A one-dimensional mixture of four Bose gases and one Fermi gas with contact repulsion

Spinless particles fill an infinite line, with ħ = 1, total density 1 and pair potentials λc δ(x − x′). We bound the ground-state energy per particle, E, at λ = 0.05, 0.2, 1 and 10.

Species | Density | Mass | c with A | c with B | c with C | c with D | c with E
A (boson) | 0.1 | 1 | 4 | 3 | 0 | 1 | 2
B (boson) | 0.1 | 1 | 3 | 6 | 2 | 2 | 0
C (boson) | 0.1 | 1 | 0 | 2 | 2 | 2 | 0
D (boson) | 0.5 | 1 | 1 | 2 | 2 | 6 | 1
E (fermion) | 0.2 | 1 | 2 | 0 | 0 | 1 | –

Bounds on E and e(γ) are rounded outwards (lower ones down, upper ones up). Gaps come from the printed numbers.

A Lieb–Liniger gas of density n, inverse mass μ and coupling g has the energy density μn³e(γ)/2, with γ = g/(μn). Here e rises from γ at weak coupling to π²/3, and is enclosed from its integral equation, at the unrounded γ. The lowest state of any symmetry is bosonic, so this is a lower bound for any set of species that share μ and g. Split H into such pieces, where the μ's of those that hold a species add to at most its 1/mass, and the g's of those that hold a pair to at most its λc. The pieces' energies add to a lower bound. Like fermions never meet, so their coupling counts as ∞.

λ | Piece | n | μ | g | γ | e(γ) ≥ | Energy
0.05 | ADE | 0.8 | 0.11 | 0.05 | 0.568 | 0.4070 | 0.01146
0.05 | BCD | 0.7 | 0.42 | 0.1 | 0.340 | 0.2633 | 0.01897
0.05 | AB | 0.2 | 0.54 | 0.15 | 1.39 | 0.8161 | 0.00176
0.05 | B | 0.1 | 0.04 | 0.05 | 12.5 | 2.461 | 0.00005
0.05 | D | 0.5 | 0.47 | 0.15 | 0.638 | 0.4479 | 0.01316
0.05 | E | 0.2 | 0.89 | ∞ | ∞ | 3.289 | 0.01171
So E ≥ 0.0571. Unused coupling: AE 0.05.
0.2 | ADE | 0.8 | 0.2 | 0.2 | 1.25 | 0.7557 | 0.03869
0.2 | BCD | 0.7 | 0.41 | 0.4 | 1.39 | 0.8181 | 0.05752
0.2 | AB | 0.2 | 0.59 | 0.4 | 3.39 | 1.449 | 0.00342
0.2 | AE | 0.3 | 0.13 | 0.2 | 5.13 | 1.789 | 0.00314
0.2 | D | 0.5 | 0.39 | 0.6 | 3.08 | 1.372 | 0.03344
0.2 | E | 0.2 | 0.67 | ∞ | ∞ | 3.289 | 0.00881
So E ≥ 0.1450. Unused coupling: AB 0.2, BB 0.4.
1 | ADE | 0.8 | 0.31 | 1 | 4.03 | 1.591 | 0.1263
1 | BCD | 0.7 | 0.54 | 2 | 5.29 | 1.815 | 0.1681
1 | AB | 0.2 | 0.35 | 2 | 28.6 | 2.875 | 0.0040
1 | AE | 0.3 | 0.34 | 1 | 9.80 | 2.296 | 0.0105
1 | B | 0.1 | 0.11 | 2 | 182 | 3.218 | 0.0002
1 | D | 0.5 | 0.15 | 3 | 40.0 | 2.984 | 0.0280
1 | E | 0.2 | 0.35 | ∞ | ∞ | 3.289 | 0.0046
So E ≥ 0.341. Unused coupling: AB 1.
10 | ADE | 0.8 | 0.73 | 10 | 17.1 | 2.645 | 0.4943
10 | BCD | 0.7 | 0.27 | 17 | 89.9 | 3.148 | 0.1458
10 | AE | 0.3 | 0.27 | 10 | 123 | 3.185 | 0.0116
10 | BC | 0.2 | 0.728 | 3 | 20.6 | 2.738 | 0.0080
10 | B | 0.1 | 0.002 | 40 | 200000 | 3.288 | 3×10⁻⁶
So E ≥ 0.659. Unused coupling: AA 20, AB 30, BD 3, CD 3, DD 33.

From above, a group of species shares one Lieb–Liniger wavefunction, with μ averaged over its particles and g over its pairs. Groups that overlap are independent, and add the mean field λc n n′ for each two of their species. Separate domains divide the line; n is then the density inside one, and its energy is weighted by its share.

λ | Group | Domain (share) | n | μ | g | γ | e(γ) ≤ | Energy
0.05 | AB | 1 (1) | 0.2 | 1 | 0.2 | 1.00 | 0.6393 | 0.00256
0.05 | C | 1 (1) | 0.1 | 1 | 0.1 | 1.00 | 0.6393 | 0.00032
0.05 | D | 1 (1) | 0.5 | 1 | 0.3 | 0.600 | 0.4259 | 0.02662
0.05 | E | 1 (1) | 0.2 | 1 | ∞ | ∞ | 3.290 | 0.01316
Mean field adds 0.02050, so E ≤ 0.0632.
0.2 | AB | 1 (1) | 0.2 | 1 | 0.8 | 4.00 | 1.585 | 0.00634
0.2 | C | 1 (1) | 0.1 | 1 | 0.4 | 4.00 | 1.585 | 0.00079
0.2 | D | 1 (1) | 0.5 | 1 | 1.2 | 2.40 | 1.182 | 0.07388
0.2 | E | 1 (1) | 0.2 | 1 | ∞ | ∞ | 3.290 | 0.01316
Mean field adds 0.08200, so E ≤ 0.1762.
1 | A | 1 (0.15) | 2/3 | 1 | 4 | 6.00 | 1.919 | 0.0426
1 | C | 1 (0.15) | 2/3 | 1 | 2 | 3.00 | 1.353 | 0.0301
1 | BD | 2 (0.85) | 12/17 | 1 | 44/9 | 6.93 | 2.035 | 0.3042
1 | E | 2 (0.85) | 4/17 | 1 | ∞ | ∞ | 3.290 | 0.0182
Mean field adds 0.1176, so E ≤ 0.513.
10 | A | 1 (0.15) | 2/3 | 1 | 40 | 60.0 | 3.082 | 0.0685
10 | C | 1 (0.15) | 2/3 | 1 | 20 | 30.0 | 2.894 | 0.0643
10 | B | 2 (0.25) | 0.4 | 1 | 60 | 150 | 3.204 | 0.0256
10 | E | 2 (0.25) | 0.8 | 1 | ∞ | ∞ | 3.290 | 0.2106
10 | D | 3 (0.6) | 5/6 | 1 | 60 | 72.0 | 3.115 | 0.5408
So E ≤ 0.910.

Method | λ = 0.05 | λ = 0.2 | λ = 1 | λ = 10
E ≥, pieces of one species (0.04 s per λ) | 0.0412 | 0.0900 | 0.169 | 0.216
E ≥, pieces of up to two species (0.2 s) | 0.0554 | 0.1374 | 0.298 | 0.457
E ≥, pieces of up to three species (0.2 s) | 0.0571 | 0.1450 | 0.341 | 0.659
E ≥, pieces of up to four species (0.2 s) | 0.0571 | 0.1450 | 0.341 | 0.659
E ≥, pieces of up to five species (0.2 s) | 0.0571 | 0.1450 | 0.341 | 0.659
E ≤, all independent | 0.0633 | 0.1781 | 0.610 | 4.617
E ≤, one group | 1.6450 | 1.6450 | 1.645 | 1.645
E ≤, all apart | 0.1881 | 0.4384 | 0.978 | 1.537
E ≤, best grouping | 0.0632 | 0.1762 | 0.513 | 0.910
best gap/upper bound | 9.7% | 18% | 34% | 28%